Two coupled potential curves

(a) A particle on the line with two internal states has H = −d²/dx² + [[V₁, C], [C, V₂]] (ħ²/2m = 1), with V₁ = x² + x, V₂ = 4x² − 6x + 1 and C = 1. Enclose its lowest energy E₀.
(b) As in (a), with V₁ = x² + 2x.

Bounds are rounded outwards (lower ones down, upper ones up). Gaps and percentages come from the rounded numbers as printed.

(a) Each channel obeys −d²/dx² ≥ W′ − W² with a W of its own. So with Uᵢ = Vᵢ + Wᵢ′ − Wᵢ², H ≥ E if U₁ > E and (U₁ − E)(U₂ − E) ≥ C² everywhere.

The uncoupled oscillators' W₁ = x + 1/2 and W₂ = 2x − 3/2 give the constants 3/4 and 3/4, so E₀ ≥ 3/4 − √1 = −1/4 = −0.25.

Take W₁ = 4x/5 + 3/20 and W₂ = 19x/10 − 13/10, and E = −1/16. Then
  U₁ − E = 9x²/25 + 19x/25 + 21/25 = (9/25)(x + 19/18)² + 79/180
  U₂ − E = 39x²/100 − 53x/50 + 509/400
  (U₁ − E)(U₂ − E) − C² = 351x⁴/2500 − 213x³/2500 − 199x²/10000 + 767x/10000 + 689/10000 = (x + 1/2)²[(351/2500)(x − 94/117)² + 45029/624000] + (1/128)(x − 19/10)²
so E₀ ≥ −1/16 > −0.063.

Upper bound. Put exp(−a(x − bᵢ)²/2) in channel i, with overlap exp(−a(b₁ − b₂)²/4). For a = 5/3, b₁ = 0 and b₂ = 2/3, the channels' energies are 5/6 + 3/10 = 17/15 and 5/6 + 6/5 − 11/9 = 73/90, and their coupling is e^(−5/27). So E₀ ≤ 35/36 − √((29/180)² + e^(−10/27)) < 0.126.

So −0.063 ≤ E₀ ≤ 0.126, a gap of 12% of the height above the lower adiabatic curve's minimum (1.63). Numerically (uncertified) E₀ ≈ 0.0320. On the same scale the lower bounds −0.250 and −0.063 miss it by 17% and 5.8%, and the upper by 5.8%.

(b) The uncoupled oscillators' W₁ = x + 1 and W₂ = 2x − 3/2 give the constants 0 and 3/4, so E₀ ≥ 3/8 − √((3/8)² + 1) = 3/8 − √73/8 > −0.694.

Take W₁ = 5x/6 + 3/4 and W₂ = 5x/3 − 7/6, and E = −2/5. Then
  U₁ − E = 11x²/36 + 3x/4 + 161/240 = (11/36)(x + 27/22)² + 139/660
  U₂ − E = 11x²/9 − 19x/9 + 307/180
  (U₁ − E)(U₂ − E) − C² = 121x⁴/324 + 22x³/81 − 157x²/648 − 37x/270 + 6227/43200 = (121/324)(x² + 4x/11 − 2/5)² + (23/3240)(x − 2)² + 2419/43200
so E₀ ≥ −2/5 = −0.4.

For a = 1, b₁ = −3/4 and b₂ = 1/2, the channels' energies are 1/2 + 1/2 − 15/16 = 1/16 and 1/2 + 2 − 1 = 3/2, and their coupling is e^(−25/64). So E₀ ≤ 25/32 − √((23/32)² + e^(−25/32)) < −0.205.

So −0.400 ≤ E₀ ≤ −0.205, a gap of 15% of the height above the lower adiabatic curve's minimum (1.29). Numerically (uncertified) E₀ ≈ −0.2468. On the same scale the lower bounds −0.694 and −0.400 miss it by 35% and 12%, and the upper by 3.2%.